Entropy of a five-state model with exclusions on the square lattice

Each site of the infinite square lattice is in one of the states a, b, c, d, e. Nearest neighbours may not form the pairs ae, bb, cc, dd, de or ee, in either order. All allowed configurations have weight 1. Bound κ = lim Z^(1/N), where Z sums these weights on a rectangle of N sites with free boundaries. The entropy per site is ln κ.

Bounds are rounded outwards (lower ones down, upper ones up), and the gaps between them come from the printed numbers.

Let λₙ and μₙ be the growth factors of Z per row on an open strip and on a cylinder, with rows of n sites. Building Z column by column instead uses a matrix S that is symmetric, because the weights are mirror symmetric. Rayleigh's principle for S, with half of a strip as trial vector, gives κ^(n−m) ≥ λₙ/λₘ for odd m < n, and tr Sⁿ gives κⁿ ≤ μₙ for even n (Calkin–Wilf).

Each growth factor is the top eigenvalue of a transfer matrix T. Rows equivalent under spatial symmetry or exchanging b with c form one class. Entry (i, j) sums the weights of all rows of class j that can follow one of class i. Rows that are forbidden, or that nothing can follow, are left out.

Strip of 1, on a, b, d, e: T = [1 2 1 0; 1 1 1 1; 1 2 0 0; 0 2 0 0] has the characteristic factor x² − 3x − 2, so λ₁ = (3 + √17)/2 ≈ 3.5616.
Strip of 2, on aa, ab, ad, bc, bd, be: T = [1 4 2 2 4 0; 1 3 2 1 3 2; 1 4 1 2 2 0; 1 2 2 1 2 2; 1 3 1 1 2 2; 0 2 0 1 2 2] maps (28, 24, 22, 20, 20, 13) to (288, 250, 226, 206, 208, 134), so 226/22 ≤ λ₂ ≤ 250/24. Numerically, λ₂ ≈ 10.356. Closing it changes nothing, so μ₂ = λ₂.
Cylinder of 3, on aaa, aab, aad, abc, abd, bcd, bce: T = [1 6 3 6 12 6 0; 1 5 3 4 10 4 2; 1 6 2 6 8 4 0; 1 4 3 3 8 3 2; 1 5 2 4 7 3 2; 1 4 2 3 6 2 2; 0 2 0 2 4 2 2] maps (35, 29, 28, 24, 24, 20, 11) to (845, 702, 681, 581, 582, 485, 264), so 264/11 ≤ μ₃ ≤ 681/28. Numerically, μ₃ ≈ 24.227.

Each eigenvalue lies between a Rayleigh quotient and the largest ratio (Tv)ᵢ/vᵢ of a positive vector (Collatz–Wielandt), and what follows uses those enclosures unrounded, or the exact values. The table takes the best m, and gives the least gap so far in ln κ over the entropy, Δ ≈ 1.08 per site. The times at n = 3 and 5 include finding μₙ.
n | m | κ ≥ | κ ≤ | gap/Δ | time
2 | 1 | 2.9076 | 3.2181 | 9.4% | <0.01 s
3 | 1 | 2.9292 | – | 8.7% | 0.01 s
4 | 3 | 2.9561 | 2.9780 | 0.68% | 0.01 s
5 | 3 | 2.9567 | – | 0.66% | 0.05 s
6 | 5 | 2.9576 | 2.9608 | 0.10% | 0.5 s
7 | 5 | 2.9576 | – | 0.10% | 0.6 s
8 | 7 | 2.95771 | 2.95833 | 0.019% | 18 s

Parity matters here: μ₃^(1/3) = 2.894 is below κ.

Altogether 1.08441 ≤ ln κ ≤ 1.08463. With activities exp(∓0.05) for state a, μ₈ gives κ ≤ 2.90119 and κ ≤ 3.01858. By convexity, with κ ≥ 2.95771, its share ρ of the sites obeys 0.385 ≤ ρ ≤ 0.408.